Ground-state bootstrap of two coupled Kerr oscillators with one-photon driving

Bosonic modes a and b have, with no cut-off on the number of quanta,
  H = a†²a² + 2a†a − (a† + a) + b†²b² + 2b†b − (b† + b) − 0.5(a†b + b†a).
Bound its lowest eigenvalue E₀ on both sides.

Bounds, including derived ones, are rounded outwards (lower ones down, upper ones up). Widths come from the printed numbers.

Means are taken in a ground state, averaged over (a, b) → (b, a) and complex conjugation, so they are real. The equations of motion are
  [a, H] = 2a†a² + 2a − 0.5b − 1
  [b, H] = 2b†b² − 0.5a + 2b − 1
Stationarity, ⟨[O, H]⟩ = 0, gives
  O = a: 2⟨a†a²⟩ + 2⟨a⟩ − 0.5⟨b⟩ − 1 = 0
  O = a²: 4⟨a†a³⟩ + 6⟨a²⟩ − ⟨ab⟩ − 2⟨a⟩ = 0
  O = ab: 2⟨a†a²b⟩ + 2⟨b†ab²⟩ − 0.5⟨a²⟩ + 4⟨ab⟩ − 0.5⟨b²⟩ − ⟨a⟩ − ⟨b⟩ = 0
  O = b: 2⟨b†b²⟩ − 0.5⟨a⟩ + 2⟨b⟩ − 1 = 0
No operator lowers the ground energy, so ⟨O†[H, O]⟩ ≥ 0:
  O = a: −2⟨a†²a²⟩ − 2⟨a†a⟩ + 0.5⟨b†a⟩ + ⟨a⟩ ≥ 0
  O = a†: 2⟨a†²a²⟩ + 6⟨a†a⟩ − 0.5⟨b†a⟩ − ⟨a⟩ + 2 ≥ 0
  O = a†a: 0.5⟨b†a⟩ + ⟨a⟩ ≥ 0
  O = a†b: 2⟨a†²b†a²b⟩ − 2⟨a†b†²ab²⟩ + 0.5⟨a†b†a²⟩ + 4⟨a†b†ab⟩ − 0.5⟨b†²ab⟩ − 2⟨b†²b²⟩ + ⟨a†ab⟩ − ⟨b†ab⟩ + 0.5⟨b†a⟩ + ⟨b⟩ ≥ 0

For a short certificate, H equals −1.177 + v†Gv, where the positive pivots of G's Gaussian elimination show that it is a sum of squares:
  v = (b², a², b, a, b†, a†, 1), G = [1, 0, 0, 0, 0, 0, −0.185; 0, 1, 0, 0, 0, 0, −0.185; 0, 0, 1.98128, −0.5047, 0.185, 0, −0.8886; 0, 0, −0.5047, 1.98128, 0, 0.185, −0.8886; 0, 0, 0.185, 0, 0.01872, 0.0047, −0.1114; 0, 0, 0, 0.185, 0.0047, 0.01872, −0.1114; −0.185, −0.185, −0.8886, −0.8886, −0.1114, −0.1114, 1.13956], pivots ≈ 1.0, 1.0, 2.0, 1.9, 2.5×10⁻⁴, 2.5×10⁻⁴, 0.0016
So E₀ ≥ −1.177.

By themselves, squares O†O with O above degree 2 add nothing, since their leading terms can't cancel. They count in the rows that impose both ⟨O†O⟩ ≥ 0 and ⟨O†[H, O]⟩ ≥ 0. The table has the least and greatest ⟨H⟩ that the constraints allow, for all O up to a degree, from exactly checked semidefinite duals. The width between them is relative to 0.0391, the best upper bound's gain over the best coherent state, whose energy is about −1.125.

constraints | free moments | lower | upper | width | seconds
squares only | 21 | −1.1640913 | none | — | 0.04
both, degree 2 | 29 | −1.1640913 | −1.1625 | 0.041 | 0.08
both, degree 3 | 66 | −1.1640895568 | −1.1640895566 | 5.1×10⁻⁹ | 0.6

A trial state with 30 oscillator states a mode gives E₀ ≤ −1.1640895567.

With ⟨H⟩ at most the trial state's energy, the constraints bound other means, beside uncertified values.

mean of | certified at degree 3 | an optimum with squares only
a†a | [0.28109, 0.28110] | 0.28
a†²a² | [0.04130, 0.04131] | 0.041
a† + a | [1.04724, 1.04725] | 1.05
a†² + a² | [0.39379, 0.39380] | 0.39
a†b + b†a | [0.55318, 0.55319] | 0.55
a†b† + ab | [0.51986, 0.51987] | 0.52
a†b†ab | [0.07179, 0.07180] | 0.072

The best coherent state, rounded to a = 0.5 and b = 0.5, gives E₀ ≤ −1.1250. The ratio ⟨a†²a²⟩/⟨a†a⟩² is in [0.5226, 0.5229], so the number distribution is narrower than Poisson's. The variance of a + a† is in [0.8592, 0.8593], below the vacuum's 1. The covariance of a†a and b†b is negative, in [−0.007228, −0.007211].